The best order of 5 unequal ions in a linear harmonic trap

5 classical particles move on the x axis: 2 of kind A (charge q = 1, trap energy 0.5x²) and 3 of kind B (charge q = 1, trap energy 2x²). A pair at distance r adds qq′/r. Find the order in the ground state, and enclose its energy E₀.

Bounds, including the cost of other orders, are rounded outwards (lower ones down, upper ones up), and the closest rival's energy down and its slack up. Percentages come from the printed bounds.

Clusters first. Write each trap energy as kx²/2. The k total 14, so Lagrange's identity bounds the trap energy below by Σ_pairs kk′r²/28, and each pair can be minimized alone.
pair | number | energy | best r | minimum
AA | 1 | (1/28)r² + 1/r | 2.41 | 0.6224
AB | 6 | (1/7)r² + 1/r | 1.518 | 0.9880
BB | 3 | (4/7)r² + 1/r | 0.956 | 1.5683
So E₀ ≥ 11.25. The sum of a triple's three such pair energies has the minimum (certified as below) ABA 2.625 (×3), ABB 3.716 (×6), BBB 5.249 (×1). Each pair lies in 3 triples, and dividing the total by 3 gives E₀ ≥ 11.80. The 5 clusters of 4, divided by 3, give 12.25.

In a fixed order each pair energy is convex in x′ − x, so it lies above its tangent at trial positions, a constant force qq′/r². The particles then decouple. With G the net force on one from the others, minimizing kx²/2 − Gx gives E ≥ E_trial − Σ (kx − G)²/(2k) for that whole order. Take ABBBA at −1.6, −0.6, 0, 0.6, 1.6. For each later particle, a row gives the distance, the pair energy and the force on that particle.
A₁ | 1, 1, 1 | 1.6, 0.625, 0.391 | 2.2, 0.4545, 0.207 | 3.2, 0.3125, 0.098
B₂ | 0.6, 1.6667, 2.778 | 1.2, 0.8333, 0.694 | 2.2, 0.4545, 0.207
B₃ | 0.6, 1.6667, 2.778 | 1.6, 0.625, 0.391
B₄ | 1, 1, 1
particle | G | kx | slack
A₁ | −1.696 | −1.6 | 0.0046
B₂ | −2.679 | −2.4 | 0.0097
B₃ | 0 | 0 | 0
B₄ | 2.679 | 2.4 | 0.0097
A₅ | 1.696 | 1.6 | 0.0046
The rows' pair energies sum to 2.392 + 2.9545 + 2.2917 + 1, and the trap adds 4.0000. The minimum for ABBBA is therefore in [12.609, 12.639].

trial for ABBBA | lower | upper | gap/E₀
equal spacing 0.8 from −1.6, matched to the equilibrium | 11.0 | 13.2 | 17%
equilibrium rounded to 0.1 | 12.609 | 12.639 | 0.24%
equilibrium rounded to 0.01 | 12.62922 | 12.62959 | 0.0029%
equilibrium rounded to 0.001 | 12.6294951 | 12.6294964 | 1.0×10⁻⁵%
Measured from the final upper bound, the cluster bounds leave 11%, 6.6% and 3.0%.

The closest rival, AABBB, taken at −2, −1.13, −0.35, 0.25, 0.88, has the unbalanced forces −0.007, 0.035, −0.028, −0.019, 0.029, so it can't go below its energy less its slack, 13.675 − 0.001 = 13.674. Certifying all 6 orders (up to reflection) at their equilibria, in interval arithmetic, took 0.01 s.
rank | order | spacings | E, at least
1 | ABBBA | 1.02, 0.62, 0.62, 1.02 | 12.6294960
2 | AABBB | 0.87, 0.78, 0.60, 0.63 | 13.67
3 | ABBAB | 1.01, 0.60, 0.60, 0.57 | 14.64
4 | ABABB | 0.99, 0.57, 0.57, 0.61 | 14.87
5 | BABAB | 0.55, 0.59, 0.59, 0.55 | 16.76
6 | BAABB | 0.53, 0.57, 0.55, 0.60 | 17.14
The first equilibrium's energy is at most 12.6294961. So 12.6294960 ≤ E₀ ≤ 12.6294961, and the ground state is ABBBA. Any inequivalent order costs at least 1.0 more, about 7.9% of E₀.